An expectation value from energy bounds for a hindered plane rotor

(a) A plane rotor has H = −d²/dθ² + V with V = cos 2θ, on 2π-periodic functions and in units of its rotational constant. E₀ is its lowest energy among states odd in θ. Enclose ⟨cos²θ⟩₀, the average in the eigenstate of energy E₀.
(b) As in (a), with V = 9 cos 2θ.

Bounds are rounded outwards (lower ones down, upper ones up). Gaps and percentages come from the rounded numbers as printed.

(a) Writing ψ = f(θ) sin θ turns H into −∇² + V on f, where ∇²f = f″ + 2f′ cot θ, with weight sin²θ, and V gains the constant 1. With c = cos θ ∈ [−1, 1] and the constant 1 included, V = 2c².

If H + λO ≥ e, then E₀ + λ⟨O⟩₀ ≥ e. With an upper bound on E₀, each sign of λ bounds ⟨O⟩₀ from one side. Here O = c². Take f = 1 − c²/4 + c⁴/20, so that f′ = (c/2 − c³/5) sin θ. Averaging over the normalized measure, ⟨cⁿ⁺²⟩/⟨cⁿ⟩ = (n + 1)/(n + 4) and odd moments vanish, so ⟨c²⟩ = 1/4, ⟨c⁴⟩ = 1/8, ⟨c⁶⟩ = 5/64, ⟨c⁸⟩ = 7/128 and ⟨c¹⁰⟩ = 21/512. Then
  norm = ⟨c⁸/400 − c⁶/40 + 13c⁴/80 − c²/2 + 1⟩ = 7/51200 − 1/512 + 13/640 − 1/8 + 1 = 45747/51200
  kinetic = ⟨−c⁸/25 + 6c⁶/25 − 9c⁴/20 + c²/4⟩ = −7/3200 + 3/160 − 9/160 + 1/16 = 73/3200
  potential = ⟨c¹⁰/200 − c⁸/20 + 13c⁶/40 − c⁴ + 2c²⟩ = 21/102400 − 7/2560 + 13/512 − 1/8 + 1/2 = 40741/102400
and E₀ ≤ (73/3200 + 40741/102400)/(45747/51200) = 14359/30498 < 0.4709. That decimal is used below.

For real W(θ), integrating ‖f′ + Wf‖² by parts gives H = A†A + U, with A = d/dθ + W and U = V + div W − W², where div W = W′ + 2W cot θ. As A†A ≥ 0, H ≥ inf U, and a number lies under U if the difference can be written with no negative term.

With λ = 1/3, V becomes 7c²/3. For W = −(8c/15) sin θ,
  div W = 8/15 − 32c²/15 and W² = 64c²/225 − 64c⁴/225
  U = 64c⁴/225 − 19c²/225 + 8/15
  U − 527/1000 = 64c⁴/225 − 19c²/225 + 19/3000 = (38/135)(c² − 3/20)² + 2c⁴/675 ≥ 0
so H + (1/3)O ≥ 527/1000 = 0.527. Hence ⟨O⟩₀ ≥ (527/1000 − 0.4709)/(1/3) = 1683/10000 > 0.168.

With λ = −1/3, V becomes 5c²/3. For W = −(2c/5) sin θ,
  div W = 2/5 − 8c²/5 and W² = 4c²/25 − 4c⁴/25
  U = 4c⁴/25 − 7c²/75 + 2/5
  U − 193/500 = 4c⁴/25 − 7c²/75 + 7/500 = (7/45)(c² − 3/10)² + c⁴/225 ≥ 0
so H − (1/3)O ≥ 193/500 = 0.386. Hence ⟨O⟩₀ ≤ (193/500 − 0.4709)/(−1/3) = 2547/10000 < 0.255.

So 0.168 ≤ ⟨cos²θ⟩₀ ≤ 0.255, a gap of 37% of the observable's standard deviation (0.234). Numerically (uncertified) ⟨cos²θ⟩₀ ≈ 0.2216. On the same scale the lower bound misses it by 23%, and the upper by 14%.

(b) With c = cos θ ∈ [−1, 1] and the constant 1 included, V = 18c² − 8.

Take f = 1 − 36c²/25 + 16c⁴/25, so that f′ = (72c/25 − 64c³/25) sin θ. Averaging over the normalized measure, ⟨cⁿ⁺²⟩/⟨cⁿ⟩ = (n + 1)/(n + 4) and odd moments vanish, so ⟨c²⟩ = 1/4, ⟨c⁴⟩ = 1/8, ⟨c⁶⟩ = 5/64, ⟨c⁸⟩ = 7/128 and ⟨c¹⁰⟩ = 21/512. Then
  norm = ⟨256c⁸/625 − 1152c⁶/625 + 2096c⁴/625 − 72c²/25 + 1⟩ = 14/625 − 18/125 + 262/625 − 18/25 + 1 = 361/625
  kinetic = ⟨−4096c⁸/625 + 13312c⁶/625 − 576c⁴/25 + 5184c²/625⟩ = −224/625 + 208/125 − 72/25 + 1296/625 = 312/625
  potential = ⟨4608c¹⁰/625 − 22784c⁸/625 + 46944c⁶/625 − 49168c⁴/625 + 1026c²/25 − 8⟩ = 189/625 − 1246/625 + 1467/250 − 6146/625 + 513/50 − 8 = −2123/625
and E₀ ≤ (312/625 − 2123/625)/(361/625) = −1811/361 < −5.016. That decimal is used below.

With λ = 4, V becomes 22c² − 8. For W = −(10c/3) sin θ,
  div W = 10/3 − 40c²/3 and W² = 100c²/9 − 100c⁴/9
  U = 100c⁴/9 − 22c²/9 − 14/3
  U + 347/72 = 100c⁴/9 − 22c²/9 + 11/72 = (88/9)(c² − 1/8)² + 4c⁴/3 ≥ 0
so H + 4O ≥ −347/72 > −4.820. Hence ⟨O⟩₀ ≥ (−347/72 + 5.016)/4 = 1769/36000 > 0.049.

With λ = −4, V becomes 14c² − 8. For W = (−19c³/25 − 123c/50) sin θ,
  div W = −114c⁴/25 − 189c²/25 + 123/50 and W² = −361c⁸/625 − 1976c⁶/625 − 5781c⁴/2500 + 15129c²/2500
  U = 361c⁸/625 + 1976c⁶/625 − 5619c⁴/2500 + 971c²/2500 − 277/50
  U + 277/50 = c²(c² − 1/3)²(361c²/625 + 4181/1200) + c⁶/16 + 11c⁴/1000 + 343c²/270000 ≥ 0
so H − 4O ≥ −277/50 = −5.54. Hence ⟨O⟩₀ ≤ (−277/50 + 5.016)/(−4) = 131/1000 = 0.131.

So 0.049 ≤ ⟨cos²θ⟩₀ ≤ 0.131, a gap of 55% of the observable's standard deviation (0.149). Numerically (uncertified) ⟨cos²θ⟩₀ ≈ 0.1171. On the same scale the lower bound misses it by 46%, and the upper by 9.3%.